²²Ne in the d5/2–s1/2 shell model with a Gaussian force, spin 2

²²Ne is modelled as two protons and four neutrons outside an inert ¹⁶O core, in the finite basis of the orbits 0d5/2 and 1s1/2 at ε = 0 and 0.9 MeV. They interact only through the force v exp(−r₁₂²/(0.6 b)²), for oscillator orbitals of length b, with v = −60, −60, 0 and 0 MeV in triplet-even, singlet-even, triplet-odd and singlet-odd states. Bound E, the lowest of the 49 levels with spin I = 2.

Bounds are rounded outwards (lower ones down, upper ones up). Gaps come from the printed numbers, and each set of other percentages is rounded to sum to 100%, counting any unlisted rest.

Diagonal elements of the interaction V, in MeV:
d5/2–d5/2, J = 0…5: −2.05, −1.14, −0.54, −0.73, −0.27, −1.36
d5/2–s1/2, J = 2, 3: −0.48, −1.19 (T = 0) and −0.72, 0 (T = 1)
s1/2–s1/2, J = 0, 1: −1.68, −1.68
Between J = 0 pairs in d5/2, s1/2, V ≈ [−2.05, −0.66; −0.66, −1.68].

Average over all determinants of protons (d5/2)², neutrons (d5/2)⁴. Pair counts times means of the unrounded V, isospin 0 then 1, are (14/3)·(−1.120) + (31/3)·(−0.481) for d5/2–d5/2. With Σε = 0, this centroid, taken without regard to spin, is −10.20.

H is the sum over 15 pairs of V + (ε₁ + ε₂)/5, whose lowest eigenvalues, with their (J, T), are at least −2.444 (0, 1), −1.694 (1, 0), −1.489 (3, 0) and −1.363 (5, 0). So E ≥ 15·(−2.444) ≥ −36.66. By Yang's bound one pair state holds at most 6·12/(2·16) = 9/4 pairs, so filling the multiplets gives E ≥ (27/4)·(−2.444) + (27/4)·(−1.694) + (3/2)·(−1.489) ≥ −30.17.

Minimizing ⟨H⟩ over two-body density matrices that obey necessary conditions gives a lower bound. Coupled to good angular momentum, the matrix has 16 entries, with ⟨I²⟩ = 6 (which fixes the spin only on average) and ⟨T²⟩ ≥ 2. D, Q and G require ⟨O†O⟩ ≥ 0 for O = aa, a†a† and a†a, and T1 and T2 require ⟨O†O + OO†⟩ ≥ 0 for a†a†a† and a†a†a, in blocks labelled by the rank and isospin of O. Where a row's optimum clearly violates a block not yet imposed, one is named. The last row gives up isospin averaging, to fix exactly Z = 2 valence protons.
conditions | blocks, largest size | E ≥ | gap | violated eigenvalue | time
D | 8, 2 | −30.20 | 429% | G(1, 0): −2.1 | 7 ms
DQ | 16, 2 | −30.07 | 426% | G(1, 0): −2.0 | 10 ms
DG | 20, 3 | −16.93 | 78% | T2(3/2, 1/2): −0.14 | 10 ms
DQG | 28, 3 | −16.93 | 78% | T2(3/2, 1/2): −0.14 | 30 ms
+T1 | 40, 6 | −16.91 | 78% | T2(3/2, 1/2): −0.13 | 40 ms
+T2 | 55, 18 | −15.11 | 30% | – | 70 ms
+sharp Z | 62, 36 | −14.87 | 24% | – | 0.2 s
From above, diagonalization (209 states, 10 ms) gives −13.98. So −14.87 ≤ E ≤ −13.98 MeV, with the lower bound from the +sharp Z row, whose own certificate isn't printed. Gaps to that upper bound are shares of 3.78 MeV, the trial state's gain below the centroid.

In the trial state, the DQG certificate's squares make up its gap of 2.95 MeV (G 70%, D 30%). Of its 12 G blocks, these matter most. Listed, from unrounded values, are the lowest eigenvalue at the DQ optimum, the MeV lost if the block is dropped, its squares' value in the trial state, and the main transitions in its leading square.
block | eigenvalue | loss | value | transitions
(3, 0) | −1.01 | 1.5 | 0.84 | 53% d5/2→d5/2, 26% s1/2→d5/2, 21% d5/2→s1/2
(1, 0) | −2.00 | 1.1 | 0.20 | 98% s1/2→s1/2
(1, 1) | −0.53 | 0.32 | 0.59 | 63% s1/2→s1/2, 37% d5/2→d5/2
(2, 0) | −1.01 | 0.19 | 0.14 | 54% s1/2→d5/2, 46% d5/2→s1/2
(5, 0) | −0.48 | 0.065 | 0.28 | 100% d5/2→d5/2

The orbits' occupations (uncertified), and the number of pairs in the fullest J = 0 isotriplet:
optimum | d5/2 | s1/2 | pairs
DQ | 4.00 | 2.00 | 9.90
DQG | 4.67 | 1.33 | 2.70
+T1 | 4.70 | 1.30 | 2.70
+T2 | 5.43 | 0.57 | 2.17
diagonalization | 5.26 | 0.74 | 1.49

The lowest level of each of these spins, with the same H, has these two lower bounds and upper bound:
I | DQG | +T2, proton number fixed exactly | E ≤
0 | −17.19 | −15.19 | −15.03
2 | −16.93 | −14.87 | −13.98
4 | −16.26 | −14.00 | −13.04
6 | −15.06 | −12.48 | −11.46
8 | −13.27 | −10.15 | −10.04
Above the I = 0 level, I = 2 lies at 0.16 to 1.21, I = 4 lies at 1.03 to 2.15 and I = 6 lies at 2.55 to 3.73 MeV, and I = 8 lies above it too. A mixture of the I = 0 and 8 trial states has the same ⟨I²⟩ as I = 2 and an energy of at most −14.61, so no further positivity condition could lift that spin's bound above that energy.